Which operators carry a lower bound: 4 electrons in 4 orbitals of aminoacetonitrile with its C2–C3 bond stretched to 2.75 Å

Aminoacetonitrile (C₂H₄N₂, SMILES NCC#N, with its heavy atoms numbered from the left), with its C2–C3 bond stretched from 1.45 to 2.75 Å. Bond lengths in Å: N1–C2 1.46; C3–N4 1.14. We keep 4 electrons in 4 localized RHF/6-31G orbitals, and freeze the other 26. Filled in the mean field: 1 = σ(C2–C3), 2 = π(C3–N4). Empty: 3 = σ*(N1–C2–C3), 4 = π*(C3–N4).

Let a_p and b_p remove an up and a down electron from orbital p, and E_pq = a_p†a_q + b_p†b_q. Then H = Σ h_pq E_pq + ½ Σ (pq|rs) (E_pq E_rs − δ_qr E_ps) is defined by these rounded integrals, with h_pq = h_qp and (pq|rs) = (qp|rs) = (rs|pq). Any others are set to zero. That can drop small repulsion integrals, apart from their mean field, which we add to h. With that and the rounding, this H is only a model of the active space. Energies are in millihartree.
h11 = −1671, h22 = −1599, h33 = −900, h44 = −1275, h13 = 248, h24 = −136
(11|11) = 533, (11|22) = 357, (11|33) = 331, (11|44) = 412, (22|22) = 518, (22|33) = 202, (22|44) = 521, (33|33) = 510, (33|44) = 223, (44|44) = 554
(12|12) = 26, (13|13) = 82, (14|14) = 48, (23|23) = 4, (24|24) = 156, (34|34) = 8
(11|13) = −98, (11|24) = 108, (22|13) = −80, (22|24) = −46, (33|13) = 68, (33|24) = 44, (44|13) = −98, (44|24) = −16
(12|14) = 34, (12|23) = −10, (12|34) = −14, (13|24) = −33, (14|23) = −13, (14|34) = −19, (23|34) = 5

E₀ is the lowest energy of this finite-basis H for 4 electrons with total spin 0. ⟨H⟩ is linear in the moments γ_pq = ⟨E_pq⟩ and Γ(pq|rs) = ⟨E_pq E_rs⟩ − δ_qr γ_ps, the spin-free one- and two-electron reduced density matrices (RDMs). As H is real, we can take the state to be real, with γ_pq = γ_qp and Γ(pq|rs) = Γ(rs|pq) = Γ(qp|sr). Minimizing ⟨H⟩ over all values of the moments that meet a chosen set of necessary conditions is a semidefinite program, and gives a lower bound (the variational 2-RDM method, or bootstrap).

Our operators are the excitations E_pq, the triplet excitations M_pq = √6 b_p†a_q, the singlet pairs S_pq = b_q a_p + b_p a_q, the triplet pairs T_pq = √6 a_q a_p, the hole pairs S† and T†, and c_p = √2 a_p and c†. The square roots only clear fractions. Averaging a state over all directions of its spin leaves γ and Γ unchanged, so we always do so, for trial states too. Then γ and Γ determine the averages of our operators' products, through ⟨a_p†a_q⟩ = γ_pq/2, ⟨a_p†b_r†b_s a_q⟩ = [2Γ(pq|rs) + Γ(ps|rq)]/6 and ⟨a_p†a_r†a_s a_q⟩ = [Γ(pq|rs) − Γ(ps|rq)]/6, and the same with a and b exchanged.

The N-representability conditions that we impose are:
- Sum rules, two for the number of electrons and one for the total spin: Σ γ_pp = 4, Σ_r Γ(pq|rr) = 3γ_pq and Σ_r Γ(pr|rq) = 0.
- The square O†O has ⟨O†O⟩ ≥ 0 for every real combination O of the operators in a chosen basis, so that their moment matrix ⟨A†B⟩ is positive semidefinite. It has a block for each type of operator, and the constant 1 counts as type E. Complete blocks give the P (S, T), Q (S†, T†) and G (E, M) conditions.

For a cubic operator O, the three-body terms cancel in the anticommutator {O†, O} = O†O + OO†, which we take as its square. So ⟨{O†, O}⟩ ≥ 0 is one more condition on the same moments (Erdahl). Cubic operators in the basis get blocks of their own, with entries ⟨{A†, B}⟩. The blocks Ec and Ma hold the products E_pq c_r (spin 1/2) and M_pq a_r (spin 3/2), and if complete they give the T2 condition. Sc and Ta hold S_pq c_r (spin 1/2) and T_pq a_r (spin 3/2), and give T1. Not all are independent, as S_pq c_r + S_qr c_p + S_rp c_q = 0.

This H is small enough to diagonalize, so we do that first. To make a trial state, we take the main kets of the exact lowest state, and optimize and round their amplitudes. This trial state, which we don't normalize, gives an upper bound. In its kets, pq creates the singlet pair a_p†b_q† + a_q†b_p†, and pp creates a_p†b_p†.
ψ = 500|11 22⟩ − 87|11 44⟩ − 54|22 33⟩ + 29|13 22⟩ − 18|12 34⟩ − 17|22 44⟩ + 11|33 44⟩ + 7|11 24⟩ − 7|13 44⟩ − 6|24 33⟩ + 4|13 24⟩
Its energy is U ≈ −4154.781, and its correlation energy, counted from its first ket, is 42. The orbitals hold 1.96, 1.93, 0.04 and 0.07 electrons. By the gap we mean U minus the lower bound, and by a gain or loss a rise or fall of the lower bound. We also use E₀ to judge our progress and decide when to stop.

With every linear and quadratic operator in the basis the gap is 2.818, and we keep those throughout. We start with all 116 cubic operators as well. The bound is then −4154.792, and the gap is 0.011. The question is which of our operators the bound needs, if we let the gap grow to a limit of about 2.0. Choices are made before rounding, and ties or very near ties are broken arbitrarily. Gains, losses and computed bounds follow from the rounded gaps, so a very small gain or loss shows as zero. Moments, matrix entries, weights and other diagnostics are each rounded from unrounded values, so they can disagree in the last digits, or show as zero when small. Numbers are computed in floating point unless they are called proved. Proved bounds are rounded outwards, and the windows between them come from the printed numbers, as do percentages. By the minimizer we mean the optimal moments, taken near their analytic centre if they aren't unique.

block | operators | gap without it | gap with no other cubic block
Ec | 64 | 0.174 | 0.014
Ma | 24 | 0.011 | 0.174
Sc | 24 | 0.011 | 0.174
Ta | 4 | 0.011 | 2.818

To make the search smaller, we first try removing each whole block, largest first, and do so unless the total loss would be too great. That removes blocks Ec, Ma and Ta, which leaves a gap of 0.174. We then try removing each operator in turn, and drop S12c3, S14c2, S14c3, S23c1, S23c4, S33c4 and S34c1, which add little. That leaves a gap of 0.177. From here we remove one operator at a time. Removing an operator is like adding an infinite ε to its diagonal entry in the moment matrix. As ε grows, the bound falls at the rate Z, the operator's diagonal entry in the certificate's Gram matrix. But Z shrinks as other operators take over, at first over the range r = −Z/(dZ/dε). So Zr is a rough guide to the loss. It is usually too low, and far too low if the others can't take over fully. One extra solve gives Z and r for every operator, from the interior-point solver's Hessian on the central path at a barrier weight of gap/200. The first time, we try every removal by solving again. After that we try the four with the least Zr, five at random, and those that lost least when last tried. We take the one that loses least, and the tables show it with a random sample of the others that we tried.

With 17 operators left, the gap is 0.177. We try 17 removals, and show 6.
operator | Z | r | Zr | loss
S12c4 | 109 | 0.0033 | 0.36 | 0.116
S13c2 | 28 | 0.0014 | 0.039 | 0.017
S33c1 | 15 | 0.00046 | 0.007 | 0.014
S44c1 | 2.5 | 0.0018 | 0.005 | 0.005
S44c2 | 30 | 0.0010 | 0.030 | 0.100
S44c3 | 0.053 | 0.40 | 0.021 | 0.026
We remove S44c1, which takes three electrons from σ(C2–C3) and π*(C3–N4). That makes S22c3 matter more: its loss rises from 0.043 to 0.422.

With 16 operators left, the gap is 0.182. We try 9 removals, and show 7.
operator | Z | r | Zr | loss
S11c3 | 10 | 0.0011 | 0.011 | 0.031
S11c4 | 2.2 | 0.018 | 0.040 | 0.087
S13c2 | 28 | 0.0015 | 0.042 | 0.018
S22c1 | 0.046 | 1.7 | 0.078 | 0.140
S33c1 | 12 | 0.0016 | 0.019 | 0.032
S33c2 | 0.43 | 0.046 | 0.020 | 0.021
S34c2 | 14 | 0.00073 | 0.010 | 0.021
We remove S13c2, which takes three electrons from σ(C2–C3), π(C3–N4) and σ*(N1–C2–C3). That makes S22c3 matter more: its loss rises from 0.422 to 0.619.
The new minimizer has γ44 = 0.0687 (0.0679 in ψ). For A = S44c2, B = S13c2, C = S11c4 and D = S33c2,
⟨{A†, A}⟩ = 8 − 4γ22 − 8γ44 + 4Γ(22|44) + 4Γ(44|44) = 0.00863
⟨{A†, B}⟩ = 4Γ(14|34) = −0.01563, ⟨{B†, B}⟩ = 4 − 2γ11 − 2γ22 − 2γ33 + Γ(11|22) + 2Γ(11|33) + 2Γ(13|31) + Γ(22|33) = 0.0386
⟨{A†, C}⟩ = −4Γ(12|14) = −0.0040, ⟨{B†, C}⟩ = 2Γ(13|42) = −0.0512, ⟨{C†, C}⟩ = 8 − 8γ11 − 4γ44 + 4Γ(11|11) + 4Γ(11|44) = 0.325
⟨{A†, D}⟩ = 4Γ(34|34) = 0.0309, ⟨{B†, D}⟩ = −4γ13 + 2Γ(13|22) + 4Γ(13|33) = −0.0756, ⟨{C†, D}⟩ = 0, ⟨{D†, D}⟩ = 8 − 4γ22 − 8γ33 + 4Γ(22|33) + 4Γ(33|33) = 0.32
So O = A + 0.7B + 0.12C + 0.06D has ⟨{O†, O}⟩ = −0.00071, against 0.00026 in ψ.

With 15 operators left, the gap is 0.200. We try 10 removals, and show 5.
operator | Z | r | Zr | loss
S12c4 | 100 | 0.0048 | 0.48 | 0.353
S13c4 | 5.1 | 0.015 | 0.077 | 0.084
S24c3 | 42 | 0.00070 | 0.029 | 0.134
S33c1 | 10 | 0.0015 | 0.015 | 0.033
S33c2 | 0.052 | 0.14 | 0.007 | 0.012
We remove S33c2, which takes three electrons from π(C3–N4) and σ*(N1–C2–C3).
The new minimizer has γ44 = 0.0687 (0.0679 in ψ) and Γ(11|13) = 0.1177 (0.1156 in ψ; coefficient −196 in ⟨H⟩, counting every term with this moment). For A = S22c4, B = S13c4, C = S11c4 and D = S33c2,
⟨{A†, A}⟩ = 8 − 8γ22 − 4γ44 + 4Γ(22|22) + 4Γ(22|44) = 0.00895
⟨{A†, B}⟩ = 4Γ(12|32) = 0.00406, ⟨{B†, B}⟩ = 4 − 2γ11 − 2γ33 − 2γ44 + 2Γ(11|33) + Γ(11|44) + 2Γ(13|31) + Γ(33|44) = 0.0385
⟨{A†, C}⟩ = 4Γ(12|12) = 0.04546, ⟨{B†, C}⟩ = −4γ13 + 4Γ(11|13) + 2Γ(13|44) = 0.0767, ⟨{C†, C}⟩ = 8 − 8γ11 − 4γ44 + 4Γ(11|11) + 4Γ(11|44) = 0.3245
⟨{A†, D}⟩ = −4Γ(23|43) = 0.0032, ⟨{B†, D}⟩ = 2Γ(13|42) = −0.0517, ⟨{C†, D}⟩ = 0, ⟨{D†, D}⟩ = 8 − 4γ22 − 8γ33 + 4Γ(22|33) + 4Γ(33|33) = 0.324
So O = A + 0.5B − 0.26C + 0.07D has ⟨{O†, O}⟩ = −0.00059, against 0.00018 in ψ.

With 14 operators left, the gap is 0.212. We try 8 removals, and show 6.
operator | Z | r | Zr | loss
S11c3 | 12 | 0.0019 | 0.023 | 0.032
S13c4 | 4.3 | 0.014 | 0.060 | 0.072
S22c1 | 0.054 | 1.7 | 0.092 | 0.159
S22c3 | 13 | 0.12 | 1.6 | 0.619
S33c1 | 10 | 0.0016 | 0.016 | 0.031
S34c2 | 18 | 0.00086 | 0.015 | 0.020
We remove S34c2, which takes three electrons from π(C3–N4), σ*(N1–C2–C3) and π*(C3–N4). That makes S12c4 matter more: its loss rises from 0.356 to 0.643.
The new minimizer has Γ(13|44) = 0.0116 (0.0082 in ψ; coefficient −196 in ⟨H⟩) and γ44 = 0.0687 (0.0679 in ψ). For A = S24c1, B = S24c3, C = S34c2 and D = S12c4,
⟨{A†, A}⟩ = 4 − 2γ11 − 2γ22 − 2γ44 + Γ(11|22) + Γ(11|44) + 2Γ(22|44) + 2Γ(24|42) = 0.01425
⟨{A†, B}⟩ = −2γ13 + Γ(13|22) + Γ(13|44) = 0.00030, ⟨{B†, B}⟩ = 4 − 2γ22 − 2γ33 − 2γ44 + Γ(22|33) + 2Γ(22|44) + 2Γ(24|42) + Γ(33|44) = 0.01413
⟨{A†, C}⟩ = γ13 + Γ(12|23) − Γ(13|44) − Γ(14|43) = −0.00571, ⟨{B†, C}⟩ = −2 + γ22 + γ33 + γ44 − Γ(22|44) + Γ(23|32) − Γ(24|42) − Γ(33|44) − Γ(34|43) = −0.01833, ⟨{C†, C}⟩ = 4 − 2γ22 − 2γ33 − 2γ44 + Γ(22|33) + Γ(22|44) + 2Γ(33|44) + 2Γ(34|43) = 0.02570
⟨{A†, D}⟩ = −2 + γ11 + γ22 + γ44 − Γ(11|22) − Γ(12|21) + Γ(14|41) − Γ(22|44) − Γ(24|42) = −0.01826, ⟨{B†, D}⟩ = γ13 − Γ(12|23) − Γ(13|22) + Γ(14|43) = 0.00541, ⟨{C†, D}⟩ = γ13 − Γ(12|23) − Γ(13|22) − Γ(13|44) − Γ(14|43) = −0.00060, ⟨{D†, D}⟩ = 4 − 2γ11 − 2γ22 − 2γ44 + 2Γ(11|22) + Γ(11|44) + 2Γ(12|21) + Γ(22|44) = 0.02589
So O = A + 0.7B + 0.7C + 0.6D has ⟨{O†, O}⟩ = −0.00032, against 0.00012 in ψ.

With 13 operators left, the gap is 0.232. We try 9 removals, and show 5.
operator | Z | r | Zr | loss
S11c2 | 0.024 | 1.9 | 0.046 | 0.103
S11c3 | 20 | 0.0041 | 0.082 | 0.049
S12c4 | 111 | 0.0086 | 1.0 | 0.643
S24c3 | 40 | 0.0043 | 0.17 | 0.355
S44c2 | 31 | 0.0054 | 0.17 | 0.326
We remove S11c3, which takes three electrons from σ(C2–C3) and σ*(N1–C2–C3). That makes S22c3 matter more: its loss rises from 0.826 to 1.089.
The new minimizer has γ13 = 0.1035 (0.1020 in ψ; coefficient 496 in ⟨H⟩) and γ33 = 0.0371 (0.0365 in ψ). For A = S11c3, B = S24c1, C = S33c1 and D = S44c3,
⟨{A†, A}⟩ = 8 − 8γ11 − 4γ33 + 4Γ(11|11) + 4Γ(11|33) = 0.0090
⟨{A†, B}⟩ = −2Γ(12|34) − 2Γ(14|32) = −0.0052, ⟨{B†, B}⟩ = 4 − 2γ11 − 2γ22 − 2γ44 + Γ(11|22) + Γ(11|44) + 2Γ(22|44) + 2Γ(24|42) = 0.015
⟨{A†, C}⟩ = 4γ13 − 4Γ(11|13) − 4Γ(13|33) = 0.0025, ⟨{B†, C}⟩ = 4Γ(23|43) = −0.0024, ⟨{C†, C}⟩ = 8 − 4γ11 − 8γ33 + 4Γ(11|33) + 4Γ(33|33) = 0.010
⟨{A†, D}⟩ = 4Γ(14|14) = −0.266, ⟨{B†, D}⟩ = 2Γ(13|24) = 0.207, ⟨{C†, D}⟩ = −4Γ(14|34) = 0.015, ⟨{D†, D}⟩ = 8 − 4γ33 − 8γ44 + 4Γ(33|44) + 4Γ(44|44) = 7.59
So O = A − 0.3B − 0.3C + 0.04D has ⟨{O†, O}⟩ = −0.0020, against 0.00070 in ψ.

With 12 operators left, the gap is 0.281. We try 9 removals, and show 7.
operator | Z | r | Zr | loss
S11c2 | 0.056 | 3.6 | 0.20 | 0.246
S11c4 | 1.4 | 0.12 | 0.17 | 0.226
S13c4 | 2.8 | 0.018 | 0.050 | 0.089
S22c1 | 0.045 | 3.3 | 0.15 | 0.286
S24c1 | 116 | 0.0080 | 0.93 | 0.653
S33c1 | 2.1 | 0.0057 | 0.012 | 0.018
S44c3 | 0.062 | 1.6 | 0.10 | 0.200
We remove S33c1, which takes three electrons from σ(C2–C3) and σ*(N1–C2–C3).

With 11 operators left, the gap is 0.299. We try 7 removals, and show 6.
operator | Z | r | Zr | loss
S11c4 | 1.3 | 0.12 | 0.16 | 0.269
S13c4 | 2.2 | 0.020 | 0.044 | 0.142
S22c1 | 0.041 | 3.9 | 0.16 | 0.274
S22c4 | 31 | 0.017 | 0.53 | 0.939
S24c3 | 31 | 0.010 | 0.31 | 0.502
S44c3 | 0.061 | 1.7 | 0.10 | 0.202
We remove S13c4, which takes three electrons from σ(C2–C3), σ*(N1–C2–C3) and π*(C3–N4).
The new minimizer has Γ(11|13) = 0.119 (0.116 in ψ; coefficient −196 in ⟨H⟩) and Γ(13|44) = 0.014 (0.008 in ψ; coefficient −196 in ⟨H⟩). For A = S22c4, B = S13c4 and C = S11c4,
⟨{A†, A}⟩ = 8 − 8γ22 − 4γ44 + 4Γ(22|22) + 4Γ(22|44) = 0.0074
⟨{A†, B}⟩ = 4Γ(12|32) = 0.0015, ⟨{B†, B}⟩ = 4 − 2γ11 − 2γ33 − 2γ44 + 2Γ(11|33) + Γ(11|44) + 2Γ(13|31) + Γ(33|44) = 0.040
⟨{A†, C}⟩ = 4Γ(12|12) = 0.048, ⟨{B†, C}⟩ = −4γ13 + 4Γ(11|13) + 2Γ(13|44) = 0.085, ⟨{C†, C}⟩ = 8 − 8γ11 − 4γ44 + 4Γ(11|11) + 4Γ(11|44) = 0.316
So O = A + 0.5B − 0.3C has ⟨{O†, O}⟩ = −0.0070, against 0.0023 in ψ.

With 10 operators left, the gap is 0.441. We try 8 removals.
operator | Z | r | Zr | loss
S11c2 | 0.076 | 5.3 | 0.40 | 0.478
S11c4 | 0.50 | 0.15 | 0.075 | 0.143
S12c4 | 119 | 0.040 | 4.8 | 0.973
S22c1 | 0.046 | 3.4 | 0.16 | 0.288
S24c1 | 120 | 0.015 | 1.8 | 0.763
S24c3 | 29 | 0.010 | 0.29 | 0.508
S44c2 | 49 | 0.046 | 2.3 | 0.838
S44c3 | 0.068 | 1.6 | 0.11 | 0.221
We remove S11c4, which takes three electrons from σ(C2–C3) and π*(C3–N4).
The new minimizer has this moment matrix. For A = S22c4 and B = S11c4,
⟨{A†, A}⟩ = 8 − 8γ22 − 4γ44 + 4Γ(22|22) + 4Γ(22|44) = 0.0044
⟨{A†, B}⟩ = 4Γ(12|12) = 0.056, ⟨{B†, B}⟩ = 8 − 8γ11 − 4γ44 + 4Γ(11|11) + 4Γ(11|44) = 0.31
So O = A − 0.2B has ⟨{O†, O}⟩ = −0.0056, against 0.0036 in ψ.

With 9 operators left, the gap is 0.584. We try 6 removals.
operator | Z | r | Zr | loss
S11c2 | 0.093 | 6.2 | 0.58 | 0.796
S22c1 | 0.039 | 4.2 | 0.16 | 0.295
S22c3 | 14 | 0.16 | 2.2 | 1.225
S24c3 | 25 | 0.012 | 0.30 | 0.564
S44c2 | 53 | 0.12 | 6.4 | 1.068
S44c3 | 0.065 | 1.7 | 0.11 | 0.222
We remove S44c3, which takes three electrons from σ*(N1–C2–C3) and π*(C3–N4).
The new minimizer has γ24 = 0.020 (0.028 in ψ; coefficient −272 in ⟨H⟩) and Γ(22|33) = 0.057 (0.064 in ψ). For A = S12c4, B = S24c3, C = S22c3 and D = S44c3,
⟨{A†, A}⟩ = 4 − 2γ11 − 2γ22 − 2γ44 + 2Γ(11|22) + Γ(11|44) + 2Γ(12|21) + Γ(22|44) = 0.0261
⟨{A†, B}⟩ = γ13 − Γ(12|23) − Γ(13|22) + Γ(14|43) = 0.0039, ⟨{B†, B}⟩ = 4 − 2γ22 − 2γ33 − 2γ44 + Γ(22|33) + 2Γ(22|44) + 2Γ(24|42) + Γ(33|44) = 0.0157
⟨{A†, C}⟩ = 2Γ(12|43) = 0.0854, ⟨{B†, C}⟩ = −4γ24 + 4Γ(22|24) + 2Γ(24|33) = 0.0373, ⟨{C†, C}⟩ = 8 − 8γ22 − 4γ33 + 4Γ(22|22) + 4Γ(22|33) = 0.3257
⟨{A†, D}⟩ = −2Γ(13|24) − 2Γ(14|23) = −0.316, ⟨{B†, D}⟩ = −4γ24 + 2Γ(24|33) + 4Γ(24|44) = −0.074, ⟨{C†, D}⟩ = 4Γ(24|24) = −1.373, ⟨{D†, D}⟩ = 8 − 4γ33 − 8γ44 + 4Γ(33|44) + 4Γ(44|44) = 7.60
So O = A + 0.7B − 0.6C − 0.05D has ⟨{O†, O}⟩ = −0.0039, against 0.0062 in ψ.

With 8 operators left, the gap is 0.806. We try 7 removals, and show 6.
operator | Z | r | Zr | loss
S11c2 | 0.084 | 5.2 | 0.44 | 0.676
S22c1 | 0.019 | 3.8 | 0.072 | 0.137
S22c3 | 9.1 | 0.38 | 3.5 | 1.043
S22c4 | 22 | 0.039 | 0.86 | 0.694
S24c1 | 119 | 0.032 | 3.8 | 1.047
S24c3 | 38 | 0.014 | 0.53 | 0.612
We remove S22c1, which takes three electrons from σ(C2–C3) and π(C3–N4).
The new minimizer has γ44 = 0.0708 (0.0679 in ψ) and Γ(12|43) = 0.0441 (0.0408 in ψ; coefficient −28 in ⟨H⟩). For A = S12c4, B = S22c3 and C = S22c1,
⟨{A†, A}⟩ = 4 − 2γ11 − 2γ22 − 2γ44 + 2Γ(11|22) + Γ(11|44) + 2Γ(12|21) + Γ(22|44) = 0.0256
⟨{A†, B}⟩ = 2Γ(12|43) = 0.0883, ⟨{B†, B}⟩ = 8 − 8γ22 − 4γ33 + 4Γ(22|22) + 4Γ(22|33) = 0.325
⟨{A†, C}⟩ = 2γ24 + 2Γ(12|41) − 2Γ(22|24) = −0.077, ⟨{B†, C}⟩ = −4γ13 + 4Γ(13|22) = 0.39, ⟨{C†, C}⟩ = 8 − 4γ11 − 8γ22 + 4Γ(11|22) + 4Γ(22|22) = 7.60
So O = A − 0.3B + 0.03C has ⟨{O†, O}⟩ = −0.0029, against 0.0024 in ψ.

With 7 operators left, the gap is 0.943. We try 5 removals.
operator | Z | r | Zr | loss
S11c2 | 0.081 | 4.9 | 0.40 | 0.626
S22c3 | 8.4 | 0.19 | 1.6 | 0.909
S22c4 | 23 | 0.036 | 0.83 | 0.695
S24c1 | 117 | 0.069 | 8.1 | 1.011
S24c3 | 42 | 0.046 | 1.9 | 0.642
We remove S11c2, which takes three electrons from σ(C2–C3) and π(C3–N4).
The new minimizer has γ44 = 0.072 (0.068 in ψ) and Γ(14|14) = −0.095 (−0.064 in ψ; coefficient 48 in ⟨H⟩). For A = S44c2 and B = S11c2,
⟨{A†, A}⟩ = 8 − 4γ22 − 8γ44 + 4Γ(22|44) + 4Γ(44|44) = 0.007
⟨{A†, B}⟩ = 4Γ(14|14) = −0.38, ⟨{B†, B}⟩ = 8 − 8γ11 − 4γ22 + 4Γ(11|11) + 4Γ(11|22) = 7.57
So O = A + 0.05B has ⟨{O†, O}⟩ = −0.012, against 0.0020 in ψ.

With 6 operators left, the gap is 1.569. We try 6 removals, and show 5.
operator | Z | r | Zr | loss
S12c4 | 88 | 0.019 | 1.7 | 0.518
S22c4 | 31 | 0.034 | 1.1 | 0.278
S24c1 | 105 | 0.032 | 3.4 | 0.901
S24c3 | 35 | 0.029 | 1.0 | 0.693
S44c2 | 18 | 0.017 | 0.31 | 0.278
We remove S44c2, which takes three electrons from π(C3–N4) and π*(C3–N4).
The new minimizer has γ24 = 0.019 (0.028 in ψ; coefficient −272 in ⟨H⟩) and γ44 = 0.073 (0.068 in ψ). For A = S22c4 and B = S44c2,
⟨{A†, A}⟩ = 8 − 8γ22 − 4γ44 + 4Γ(22|22) + 4Γ(22|44) = 0
⟨{A†, B}⟩ = 4γ24 − 4Γ(22|24) − 4Γ(24|44) = −0.010, ⟨{B†, B}⟩ = 8 − 4γ22 − 8γ44 + 4Γ(22|44) + 4Γ(44|44) = 0.008
So O = A + 0.7B has ⟨{O†, O}⟩ = −0.010, against 0.013 in ψ.

Next we remove S22c4, which leaves a gap of 1.847.

We stop at four operators, the fewest that we set out to keep. The cheapest further removal, of S24c3, would leave a gap of 2.313. We end with these 4 cubic operators, for which the bound is −4156.628 and the gap is 1.847:
Block Sc: S12c4, S22c3, S24c1, S24c3

Losses don't add. Two operators that can stand in for each other lose more together than the sum, and two that need each other lose less. We try all 6 pairs that share an orbital or a block:
A | B | without A | without B | without both
S12c4 | S22c3 | 0.532 | 0.484 | 0.971
S12c4 | S24c1 | 0.532 | 0.820 | 0.971
S12c4 | S24c3 | 0.532 | 0.466 | 0.970
S22c3 | S24c1 | 0.484 | 0.820 | 0.971
S22c3 | S24c3 | 0.484 | 0.466 | 0.595
S24c1 | S24c3 | 0.820 | 0.466 | 0.923

For comparison, a greedy search upwards from no cubic operators picks these, with the gap after each: S12c3 and S14c3 → 2.156; S22c4 and S33c4 → 1.720.

The dual solution is a certificate: it writes ⟨H⟩ as the bound plus nonnegative terms, such as weighted squares. A term's slack is its value in ψ, so the slacks add up to the gap and show where the bound, or ψ, falls short. In a tight certificate, an operator's square can therefore have a large weight only if the operator nearly annihilates ψ. A certificate's split into squares isn't unique, so squares that we quote in different places can come from different splits.

The sum-of-squares certificate for the conditions that we chose, rounded to rational numbers and verified in exact arithmetic, proves E₀ ≥ −4156.628. These are some of its main squares:
weight | operator | slack
114 | E22 + 0.97 E44 − 0.48 E24 − 1.99 + … | 0.53
76 | S44 − 0.21 S24 + 0.18 S22 − 0.08 S13 + … | 0.22
71 | E13 − 0.96 E24 − 0.29 E11 + 0.47 + … | 0.15
22 | M24 − 0.7 M13 + 0.34 M33 − 0.29 M11 + … | 0.04
99 | S24c1 + 0.71 S12c4 − 0.41 S24c3 + 0.04 S22c3 | 0.02
49 | S12c4 + 0.46 S24c3 − 0.31 S22c3 | 0.14
To see why S44 and S22 go together, note that S44|11 44⟩ = S22|11 22⟩. These kets have amplitudes −87 and 500 in ψ, so they cancel in S44 + 0.17 S22. Its square averages to 0.0047 in ψ, against 0.12 for S44 alone.
Since S24c1 takes an electron from the nearly empty π*(C3–N4), and its adjoint puts an electron into the nearly full σ(C2–C3), both nearly annihilate ψ, and its square averages to only 0.013 there.
Since S12c4 takes an electron from the nearly empty π*(C3–N4), and its adjoint puts an electron into the nearly full σ(C2–C3), both nearly annihilate ψ, and its square averages to only 0.025 there.

With the trial state, we have proved −4156.628 ≤ E₀ ≤ −4154.780, a window of 1.848, or 4.4% of ψ's correlation energy. Our earlier diagonalization gave E₀ ≈ −4154.792, so the lower bound is off by 1.836 and the upper by 0.012.